Weighted cluster bounds for the extended Hubbard model on the edge-centred cubic lattice at n = 1/2

Spin-½ electrons move on an infinite three-dimensional lattice with sites A, B, C and D in each cell. Each cell's bonds, with the far end's cell offset in brackets, are A–B, A–C, A–D, B–A(1,0,0), C–A(0,1,0), D–A(0,0,1). Coordination numbers are 6 for A, and 2 for B, C and D.

  H = Σ_bonds [−t T_ij + V n_i n_j] + Σ_sites U d_i,

with T_ij = Σ_σ (c†_iσ c_jσ + h.c.), n_i = n_i↑ + n_i↓ and d_i = n_i↑ n_i↓. Here t = 1, V = 1.5 and U = 16. There are n = 1/2 electrons per site, or 2 per cell, and e is the ground-state energy per site. How well do clusters of 2 to 9 sites bound e from below?

Bounds are rounded outwards (lower ones down, upper ones up), and levels are rounded down unless marked “about”. Unless stated otherwise, gaps and percentages come from the printed numbers.

Single bonds. Sharing each site's terms equally among its bonds writes H as a sum of two-site operators h.
  6 per cell (1 = A, 2 = B): h = −T_12 + 1.5 n_1 n_2 + (8/3) d_1 + 8 d_2. Its covalent and two ionic singlets form [[1.5, −√2, −√2], [−√2, 8/3, 0], [−√2, 0, 8]]. With N = 0 to 4 electrons the lowest levels are 0, −1, 0.3679, 25/3 − (1/3)√73 ≥ 5.4853 and 50/3.
The minima add, so e ≥ 6 × (−1)/4 = −1.5000.

Upper bounds come from trial states. Uncorrelated sites, filled at random so as to minimize just the on-site terms, have energy 0.5625. A Hartree–Fock state in a doubled cell (local spins up to 0.47, a net spin of 0.05 per site, densities that differ by up to 0.71 on equivalent sites) gives e ≤ −0.2961. Separate rods holding 5/6 of the bonds, in matrix-product states of bond dimension 120, give e ≤ −0.2984. Large domains of trial states with densities 1/4 and 3/4 give e ≤ −0.3426. A gap is the distance from a lower bound to −0.3426, relative to the energy 0.5625 + 0.3426 = 0.9051 gained over the uncorrelated sites.

Anderson's clusters. Averaging a ground state over the lattice's symmetries keeps its energy and gives equivalent terms equal means. The equivalent sites are B ~ C ~ D. So if a cluster operator h has the same total coefficient, for each type of term, as one cell of H − μ Σ n_i, then 4e − 2μ = ⟨h⟩, which is at least the lowest level λ of h over all sectors of particle number and Sᶻ. Each bound has its own best μ, and a cluster's means refer to a mixture of the lowest states of h with the right density. The table gives the lower bound on e when each total is shared equally, and when the shares are optimized. Sites are named by position, so B100 is site B of cell (1,0,0).
row | sites | shape | bonds | largest sector | equal weights | optimized | gap | seconds
(a) | A000 B000 C000 | path | 2 | 9 | −0.9539 | −0.9539 | 68% | <0.1
(b) | A000 B000 A100 | path | 2 | 9 | −1.0393 | −1.0393 | 77% | <0.1
(c) | A000 B000 C000 D000 | star | 3 | 36 | −0.8455 | −0.8455 | 56% | <0.1
(d) | A000 B000 C000 A010 | path | 3 | 36 | −1.0290 | −0.9271 | 65% | <0.1
(e) | B010 C100 A110 B110 C110 | star | 4 | 100 | −0.6719 | −0.6719 | 36% | <0.1
(f) | A000 B000 C000 A010 A100 | path | 4 | 100 | −0.9707 | −0.8787 | 59% | 0.1
(g) | B011 C101 D110 A111 B111 C111 | star | 5 | 400 | −0.5666 | −0.5666 | 25% | 0.2
(h) | A000 B000 C000 D000 A001 A010 | tree | 5 | 400 | −0.9068 | −0.7442 | 44% | 0.4
(i) | B011 C101 D110 A111 B111 C111 D111 | star | 6 | 1225 | −0.4967 | −0.4967 | 17% | 0.5
(j) | A000 B000 C000 A010 B010 A100 C100 A110 | 8-ring | 8 | 4900 | −0.7727 | −0.7727 | 48% | 2
(k) | A011 B011 C101 D110 A111 B111 C111 D111 | tree | 7 | 4900 | −0.6263 | −0.4877 | 16% | 5
(l) | A011 B011 C101 D110 A111 B111 C111 D111 A211 | tree | 8 | 15876 | −0.6975 | −0.4813 | 15% | 28
With equal weights (d), (f), (h), (j), (k) and (l) each lose to some smaller cluster. Optimized, (k) with 8 sites beats every equal-weight row. At equal size, optimized (k) beats (j) despite having fewer bonds.

Number the sites as listed, from 1. Row (d) has bonds 12 13 34. Its optimized weights, at μ = 0.23, round to
  h = −1.13 T_12 − 4.08 T_13 − 0.79 T_34 + 15.78 d_1 + 0.22 d_4 + 7.53 d_2 + 40.47 d_3 + 4.05 n_1 n_2 + 1.6 n_1 n_3 + 3.35 n_3 n_4 + 0.38 n_1 − 0.61 n_4 − 0.68 n_2 − 0.01 n_3.
With 0, 1, 2, … electrons the lowest levels are about 0.00, −4.167, −4.168, −3.59, −1.06, 7.23, 19.20, 47.08, 98.16. The proved minimum gives e ≥ [−4.1685 + 0.23 × 2]/4 ≥ −0.9272. A separate certificate, not shown, has less rounded coefficients, and its own minimum over all particle numbers gives −0.9271.

Row (f) has bonds 12 13 25 34. Its optimized weights, at μ = 0.64, round to
  h = −4.6(T_12 + T_13)/2 − 1.4(T_25 + T_34)/2 + 13.82 d_1 + 2.18(d_4 + d_5)/2 + 48(d_2 + d_3)/2 + 7.09(n_1 n_2 + n_1 n_3)/2 + 1.91(n_2 n_5 + n_3 n_4)/2 + 0.27 n_1 − 0.91(n_4 + n_5)/2 − 1.92(n_2 + n_3)/2.
The levels are about 0.00, −3.74, −4.794, −4.796, −4.41, −3.10, −0.61, 7.67, 29.34, 60.95, 94.88. The proved minimum gives e ≥ [−4.7961 + 0.64 × 2]/4 ≥ −0.8791. A separate certificate with less rounded coefficients gives −0.8787.

Row (h) has bonds 12 13 14 36 45. Its optimized weights, at μ = 0.77, round to
  h = −0.96 T_12 − 3.84(T_13 + T_14)/2 − 1.2(T_36 + T_45)/2 + 15.59 d_1 + 0.41(d_5 + d_6)/2 + 8.66 d_2 + 39.34(d_3 + d_4)/2 + 3.53 n_1 n_2 + 5.37(n_1 n_3 + n_1 n_4)/2 + 0.1(n_3 n_6 + n_4 n_5)/2 − 1.29 n_1 + 0.52(n_5 + n_6)/2 − 1.25 n_2 − 1.06(n_3 + n_4)/2.
The levels are about 0.00, −3.89, −4.513, −4.517, −4.35, −4.11, −3.42, −2.16, 4.65, 16.12, 36.76, 60.81, 93.84. The proved minimum gives e ≥ [−4.5174 + 0.77 × 2]/4 ≥ −0.7444. A separate certificate with less rounded coefficients gives −0.7442.

Row (k) has bonds 12 25 35 45 56 57 58. In its certificate, at μ = 1.09, h is the sum over rows of the coefficient times the average of the operators.
operators | equal share | mean at equal shares (uncertified) | optimized coefficient, rounded
T_ij, total −6:
  T_12 | 1/7 | 0.94 | −0.19
  T_25 | 1/7 | 0.26 | −0.99
  T_35, T_45, T_56, T_57, T_58 | 5/7 | 0.56 | −4.82
d_i on A, total 16:
  d_1 | 1/2 | 0.0002 | −0.01
  d_5 | 1/2 | 0.02 | 16.01
d_i on B, C and D, total 48:
  d_2 | 1/6 | 0.001 | 8.59
  d_3, d_4, d_6, d_7, d_8 | 5/6 | 0.001 | 39.41
n_i n_j, total 9:
  n_1 n_2 | 1/7 | 0.02 | −0.04
  n_2 n_5 | 1/7 | 0.10 | 2.13
  n_3 n_5, n_4 n_5, n_5 n_6, n_5 n_7, n_5 n_8 | 5/7 | 0.09 | 6.91
n_i on A, total −1.09:
  n_1 | 1/2 | 0.61 | 0.08
  n_5 | 1/2 | 0.35 | −1.17
n_i on B, C and D, total −3.27:
  n_2 | 1/6 | 0.41 | −0.75
  n_3, n_4, n_6, n_7, n_8 | 5/6 | 0.53 | −2.52
The levels are about 0.00, −3.25, −4.126, −4.129, −4.129, −3.96, −4.134, −4.138, −4.01, 1.48, 9.28, 17.00, 24.64, 32.22, 40.18, 58.11, 91.28. The proved minimum gives e ≥ [−4.1384 + 1.09 × 2]/4 = −0.4896. A separate certificate with less rounded coefficients gives −0.4877. Equal weights let ⟨T_12⟩ exceed ⟨T_25⟩ by 0.68, and the optimum brings both to about 0.49.

Reweighting (k) gains 0.1386, or 49% of its gap at equal weights. By the unrounded bounds of separate runs, reweighting only T_ij gives 54% of that gain, only n_i gives 25%, only d_i gives 14% and only n_i n_j gives 9%. Reweighting all but T_ij gives 81%, all but n_i gives 86%, all but d_i gives 74% and all but n_i n_j gives 92%.

The gap 0.1451 of (k) splits among the terms of H by the difference of their uncertified means:
term | coefficient per site | mean in the bound | in the best trial state | part of the gap
T_ij | −1.5 | 0.4901 | 0.3174 | 0.259
d_i on A | 4 | 0.0099 | 0.0009 | −0.036
d_i on B, C and D | 12 | 0.0011 | 0.0002 | −0.011
n_i n_j | 2.25 | 0.0864 | 0.0568 | −0.067

Result: −0.4813 ≤ e ≤ −0.3426, a gap of 15%. The lower bound comes from row (l), by a separate certificate that is not shown. The best single-domain mean-field energy found, −0.2961, is too high by 0.0465 to 0.1852.